The 6gγ level of BH⁵⁺ at R = 6 bohr

An electron in ℝ³ has H = −½Δ − 5/r_A − 1/r_B in atomic units, with A and B fixed 6 apart. In ξ = (r_A+r_B)/6 and η = (r_B−r_A)/6, 6gγ has axial angular momentum m = 4, one node in ξ and no node in η. We enclose the 6gγ eigenvalue E.

Bounds are rounded outwards (lower ones down, upper ones up). Gaps and percentages come from the printed numbers, unless stated otherwise.

At R = 0 the level is the 6g state of charge 6, at −1/2. At large R, 6gγ becomes A's n = 6 parabolic state with n₁ = 1, n₂ = 0, at −25/72.

With E = −(1/18)p², 2r_Ar_B(H−E) splits into
X = −∂(ξ²−1)∂ + 16/(ξ²−1) + p²(ξ²−1) − 36ξ on ξ > 1 and Y = −∂(1−η²)∂ + 16/(1−η²) + p²(1−η²) − 24η on |η| < 1.
Let α be X's second eigenvalue, and β Y's lowest. Both grow with p, and they cancel at the p of 6gγ. So any p and λ with α ≥ λ ≥ −β prove E ≥ −(1/18)p², and the reverse inequalities prove the reverse.

For a lower bound take p = 2.85 and λ = −21.7, and put ν = 36/2p = 120/19 and x = 5.7(ξ−1). Expand in Laguerre functions, f = x² e^(−x/2) Σ cₖLₖ⁽⁴⁾(x), whose squared norms go as the binomials C(k+4,4). X is the diagonal 11.4(k+5/2) − ν(ν−1) − 36, plus D†D with D = x d/dx + x/2 − 101/19, minus 45.6/(x+11.4). D†D is a sum of squares that link neighbouring k. The last term is −4 plus more squares, since f²x/(x+11.4) is the minimum of (f−d)² + xd²/11.4 over a second series d with coefficients dₖ. Dropping the squares that reach k ≥ 4 can only lower X + 21.7. It leaves a diagonal tail ≥ 22.2 and this form, exact in the proof and rounded here:
−23.37c₀² − 59.87c₁² − 8.601c₂² + 378.9c₃² + (3.316c₀ + 5c₁)² + 5(2.316c₁ + 6c₂)² + 15(1.316c₂ + 7c₃)² + 4(c₀ − d₀)² + 20(c₁ − d₁)² + 60(c₂ − d₂)² + 140(c₃ − d₃)² + 1.754(d₀ − d₁)² + 10.53(d₁ − d₂)² + 36.84(d₂ − d₃)².
Gaussian elimination, here and below on the exact form, gives the pivots 5.75 (d₀), −11.2 (c₀), 31.9 (d₁), 21.7 (c₁), 101 (d₂), 21.1 (c₂), 155 (d₃), 330 (c₃). Each negative one counts an eigenvalue under λ, and with one negative pivot, α ≥ −21.7.

On series Σ (2l+1)uₗPₗ⁽⁴⁾(η) of associated Legendre functions, Y − 21.7 has the form Σ C(l+4,8)[(2l+1)(l²+l−45.7)uₗ² + 24(l+5)(uₗ−uₗ₊₁)² + 8.1225(l+5)(l+6)(uₗ−uₗ₊₂)²/(2l+3)]. Dropping the squares that reach l ≥ 10 leaves a tail ≥ 64.3 and this symmetric 6×6 band matrix:
l | diagonal | to l+1 | to l+2 | pivot
4 | 51.16 | −216 | −66.46 | 51.2
5 | 1440 | −2160 | −618.6 | 528
6 | 15158 | −11880 | −3217 | 3796
7 | 97809 | −47520 | −12298 | 39865
8 | 426491 | −154440 | – | 333436
9 | 1.250×10⁶ | – | – | 1.16×10⁶
With no negative pivot, β ≥ 21.7 and E ≥ −(1/18)(2.85)² ≥ −0.4513.

For an upper bound keep every square, but set the coefficients with k ≥ 4 or l ≥ 10 to zero, which can only raise α and β. At p = 2.83, λ = −22 and ν = 1800/283, X + 22 gives
−23.79c₀² − 62.37c₁² − 17.32c₂² + 355.8c₃² + (3.360c₀ + 5c₁)² + 5(2.360c₁ + 6c₂)² + 15(1.360c₂ + 7c₃)² + 35(0.3604c₃)² + 4(c₀ − d₀)² + 20(c₁ − d₁)² + 60(c₂ − d₂)² + 140(c₃ − d₃)² + 1.767(d₀ − d₁)² + 10.60(d₁ − d₂)² + 37.10(d₂ − d₃)² + 98.94d₃²,
with pivots 5.77 (d₀), −11.3 (c₀), 32.0 (d₁), 20.6 (c₁), 102 (d₂), −4.95 (c₂), 296 (d₃), 4480 (c₃), so α < −22. Y − 22 gives Σ C(l+4,8)[(2l+1)(l²+l−46)uₗ² + 24(l+5)(uₗ−uₗ₊₁)² + 8.0089(l+5)(l+6)(uₗ−uₗ₊₂)²/(2l+3)], which is about −15181 at (u₄, u₅, u₆, u₇, u₈, u₉) = (100, 22, 4, 1, 0, 0). So β < 22 and E < −0.4449.

Keeping N Laguerre and L Legendre terms, and tuning p, gives these bounds on E. The spreads are the distances between the two bounds on α, and on β, at the true p.
N | L | α spread | β spread | lower | upper | gap/(−E) | time
0 | 0 | – | – | −0.965 | none | – | 7 ms
3 | 2 | 0.4 | 19 | −0.672 | −0.434 | 53% | 8 ms
3 | 4 | 0.4 | 1 | −0.462 | −0.447 | 3.3% | 7 ms
4 | 6 | 0.0008 | 0.004 | −0.449193 | −0.449147 | 0.010% | 9 ms
5 | 8 | 3×10⁻⁶ | 7×10⁻⁶ | −0.449151443 | −0.449151354 | 2.0×10⁻⁵% | 8 ms
6 | 10 | 5×10⁻⁸ | 4×10⁻⁹ | −0.44915136733 | −0.44915136680 | 1.2×10⁻⁷% | 9 ms
The first row, with no squares, solves 14p + 18/p − 324/p² = 44. With long cuts but one whole group of squares omitted, the bound is −0.645 without 24(1−η) (44% too low), −0.536 without D†D (19% too low), −0.522 without p²(1−η²) (16% too low) and −0.463 without the differences of the dₖ (3.1% too low).

Uncertified, the eigenfunctions of X and Y for 6gγ have ⟨ξ⟩ = 2.367, ⟨ξ²⟩ = 6.422, ⟨η⟩ = 0.394 and ⟨η²⟩ = 0.216. So ⟨1/r_A⟩ = (1/3)(2.367 + 0.394)/(6.422 − 0.216) = 0.148, ⟨1/r_B⟩ = (1/3)(2.367 − 0.394)/(6.422 − 0.216) = 0.106. Their unrounded values give ⟨−½Δ⟩ = 0.398 and, by the virial theorem, dE/dR = 0.0085.

Changing the number of η nodes from 0, cuts that reach a gap of 0.01% before rounding give:
level | ξ, η nodes | p | N | L | E
6gγ | 1, 0 | 2.8 | 4 | 6 | [−0.44920, −0.44914]
7hγ | 1, 1 | 2.5 | 5 | 7 | [−0.35002, −0.35000]
8iγ | 1, 2 | 2.2 | 6 | 8 | [−0.27754, −0.27753]
9kγ | 1, 3 | 2.0 | 6 | 9 | [−0.22233, −0.22230]
10lγ | 1, 4 | 1.8 | 7 | 9 | [−0.18073, −0.18071]